Entropy of a five-state model with exclusions on the square lattice

Each site of the infinite square lattice is in one of the states a, b, c, d, e. Nearest neighbours must form one of the pairs aa, ab, ac, ad, ae, bb, bc, in either order. All allowed configurations have weight 1. Bound κ = lim Z^(1/N), where Z sums these weights on a rectangle of N sites with free boundaries. The entropy per site is ln κ.

Bounds are rounded outwards (lower ones down, upper ones up), and the gaps between them come from the printed numbers.

Let λₙ and μₙ be the growth factors of Z per row on an open strip and on a cylinder, with rows of n sites. Building Z column by column instead uses a matrix S that is symmetric, because the weights are mirror symmetric. Rayleigh's principle for S, with half of a strip as trial vector, gives κ^(n−m) ≥ λₙ/λₘ for odd m < n, and tr Sⁿ gives κⁿ ≤ μₙ for even n (Calkin–Wilf).

Each growth factor is the top eigenvalue of a transfer matrix T. Rows equivalent under spatial symmetry or exchanging d with e form one class. Entry (i, j) sums the weights of all rows of class j that can follow one of class i. Rows that are forbidden, or that nothing can follow, are left out.

Strip of 1, on a, b, c, d: T = [1 1 1 2; 1 1 1 0; 1 1 0 0; 1 0 0 0] has the characteristic factor x⁴ − 2x³ − 4x² + 2x + 2, so λ₁ ≈ 3.0303.
Strip of 2, on aa, ab, ac, ad, bb, bc: T = [1 2 2 4 1 2; 1 2 2 2 1 2; 1 2 1 2 1 1; 1 1 1 2 0 0; 1 2 2 0 1 2; 1 2 1 0 1 1] has the characteristic factor x⁴ − 8x³ − 4x² + 30x + 24, so λ₂ ≈ 7.9832. Closing it changes nothing, so μ₂ = λ₂.
Cylinder of 3, on aaa, aab, aac, aad, abb, abc, bbb, bbc: T = [1 3 3 6 3 6 1 3; 1 3 3 4 3 6 1 3; 1 3 2 4 3 4 1 2; 1 2 2 4 1 2 0 0; 1 3 3 2 3 6 1 3; 1 3 2 2 3 4 1 2; 1 3 3 0 3 6 1 3; 1 3 2 0 3 4 1 2] has the characteristic factor x³ − 22x² + 48x + 128, so μ₃ ≈ 19.143.

Each eigenvalue lies between a Rayleigh quotient and the largest ratio (Tv)ᵢ/vᵢ of a positive vector (Collatz–Wielandt), and what follows uses those enclosures unrounded, or the exact values. The table takes the best m, and gives the least gap so far in ln κ over the entropy, Δ ≈ 0.990 per site. The time at n = 5 includes finding μ₅.
n | m | κ ≥ | κ ≤ | gap/Δ | time
2 | 1 | 2.6344 | 2.8255 | 7.1% | <0.01 s
3 | 1 | 2.6615 | – | 6.0% | <0.01 s
4 | 3 | 2.6888 | 2.6970 | 0.31% | 0.01 s
5 | 3 | 2.6896 | – | 0.28% | 0.04 s
6 | 5 | 2.69072 | 2.69137 | 0.024% | 0.4 s
7 | 5 | 2.69077 | – | 0.023% | 0.5 s
8 | 7 | 2.690847 | 2.690913 | 0.0025% | 13 s

Parity matters here: μ₃^(1/3) = 2.675 is below κ.

Altogether 0.989856 ≤ ln κ ≤ 0.989881. With activities exp(∓0.02) for state a, μ₈ gives κ ≤ 2.666277 and κ ≤ 2.716070. By convexity, with κ ≥ 2.690847, its share ρ of the sites obeys 0.4586 ≤ ρ ≤ 0.4665.